Contact forces on a line: energy bounds for AAABC with masses 3 : 1 : 2

Particles on a continuous line, at zero total momentum, have H = Σpᵢ²/2mᵢ − Σgᵢⱼ δ(xᵢ − xⱼ), with ħ = 1, masses m_A = 3, m_B = 1 and m_C = 2, and couplings g_AA = 0, g_AB = 2, g_AC = 1 and g_BC = 4. Like particles are bosons. Bound the bottom E of the spectrum of AAABC, and test its stability.

Bounds given as decimals are rounded outwards (lower ones down, upper ones up), and decimal values of ε down. Percentages come from the printed numbers.

Pairs. If the kinetic energy is shared out as Σaᵢⱼpᵢⱼ², with pᵢⱼ conjugate to xᵢ − xⱼ, each attractive pair contributes at least −g²/4a. With μ the reduced mass, the naive a = 1/(8μ) drops the pairs' overall motion, and Hall and Post's a = (mᵢ + mⱼ)/(2μΣm) does not. Their optimized version also mixes spectators' momenta into each pᵢⱼ (particles are numbered alphabetically). Percentages are gaps to the best upper bound, relative to its size.
The attractive pairs AB, AC and BC get a = (1/6, 5/48, 3/16) and E ≥ 3 × (−6) + 3 × (−12/5) − 64/3 = −698/15 (155%), or a = (2/9, 25/144, 3/16) and E ≥ 3 × (−9/2) + 3 × (−36/25) − 64/3 ≥ −39.16 (115%). With p₁₄ = (p₁ − p₄)/2 − (5/64)(p₂ + p₃) − (13/128)p₅, p₁₅ = (p₁ − p₅)/2 − (15/118)(p₂ + p₃) − (9/59)p₄ and p₄₅ = (p₄ − p₅)/2 − (5/92)(p₁ + p₂ + p₃), the shares can be a = (0.32126, 0.15038, 0.54252), rounded down, and E ≥ −21.70 (19%).

Orderings. Cut space into the orderings of the particles, and split each contact's g into shares y and y′ for the two orderings that meet there. In one ordering, give the particles numbers u that step up by y from left to right. Completing the squares |∂ᵢΨ + 2mᵢuᵢΨ|², with Σmu shifted to 0, absorbs those shares and leaves the energy ε = −2[Σmu² − (Σmu)²/Σm], so E ≥ min ε. One choice is y = g/2. Another is Barta's, 2mᵢuᵢ = −∂ᵢ ln ψ for ψ = exp(−Σκᵢⱼ|xᵢ − xⱼ|) with κ = μg, and then ε is ψ's local energy. Mirror images are counted together.
Here κ = 0 (AA), 3/2 (AB), 6/5 (AC) and 8/3 (BC).
ordering | ε for y = g/2 | 2mu from ψ | its ε
AAABC | −179/6 | −27/10, −27/10, −27/10, 11/6, 94/15 | −15.15
AAACB | −275/24 | −27/10, −27/10, −27/10, 14/15, 43/6 | −29.55
AABAC | −27 | −27/10, −27/10, −7/6, 3/10, 94/15 | −12.95
AABCA | −1451/24 | −27/10, −27/10, −7/6, 58/15, 27/10 | −8.07
AACAB | −9 | −27/10, −27/10, −22/15, −3/10, 43/6 | −28.67
AACBA | −163/3 | −27/10, −27/10, −22/15, 25/6, 27/10 | −12.87
ABAAC | −21 | −27/10, −25/6, 3/10, 3/10, 94/15 | −19.75
ABACA | −63/2 | −27/10, −25/6, 3/10, 58/15, 27/10 | −14.87
ACAAB | −15/2 | −27/10, −58/15, −3/10, −3/10, 43/6 | −30.67
BAAAC | −3 | −43/6, 3/10, 3/10, 3/10, 94/15 | −35.55
Halving is limited by AABCA, where u = (0, 0, 1, 3, 7/2) and E ≥ −2[223/4 − (35/2)²/12] = −1451/24 (232%). Barta's choice is limited by BAAAC, and gives E ≥ −35.55 (95%).

Best shares. Maximizing min ε, with y + y′ ≥ g at each contact, is a convex problem, whose solution is rounded here. The last column compares its multipliers with the orderings' probabilities in the best one-term trial state, each rounded so that they add up to 1.
ordering | y | ε | probability
AAABC | 0, 0, 1.02, 1.36 | −19.18 | 0.092 / 0.088
AAACB | 0, 0, 0.59, 2.64 | −19.02 | 0.122 / 0.096
AABAC | 0, 0.16, 0.98, 1.25 | −19.05 | 0.084 / 0.090
AABCA | 0, 0.18, 1.79, −0.25 | −18.99 | 0.100 / 0.138
AACAB | 0, 0.24, 0.41, 2.66 | −19.19 | 0.121 / 0.099
AACBA | 0, 0.18, 2.21, −0.66 | −19.01 | 0.106 / 0.142
ABAAC | −0.67, 1.84, 0, 1.18 | −19.07 | 0.081 / 0.080
ABACA | −0.67, 1.82, 0.82, −0.18 | −19.22 | 0.100 / 0.124
ACAAB | −0.1, 0.76, 0, 2.67 | −19.07 | 0.109 / 0.087
BAAAC | 2.67, 0, 0, 1.1 | −19.07 | 0.085 / 0.056
So E ≥ −19.22, and with six decimals in y, E ≥ −19.09 (4.8%, 0.1 s).

Upper bounds. The state exp(−Σ c × gap between neighbours) is continuous if each rate c depends only on the two groups that the gap separates, and an ordering then has weight Π1/c, as does its mirror image.
Barta's ψ has c = 27/10 (A|AABC), 43/6 (B|AAAC), 94/15 (C|AAAB), 27/5 (AA|ABC), 103/15 (AB|AAC), 197/30 (AC|AAB) and 81/10 (BC|AAA), and the weighted mean of its unrounded ε gives E ≤ −16.67. Rates (4.2, 6, 6.5, 6.9, 7.7, 7.9, 8) give −18.00, and a sum of six such terms gives −18.22 (8.4 s).

Result. The same method bounds the fragments, whose energies are the break-up thresholds. For the whole cluster, −19.09 ≤ E ≤ −18.22. The thresholds obey E(AABC) ≥ −14.03, E(ABC) + E(AA) ≥ −9.39, E(AAAB) ≥ −6.08 and E(AAA) + E(BC) ≥ −5.34, and the rest are no lower than the last, so AAABC is stable by at least 4.1.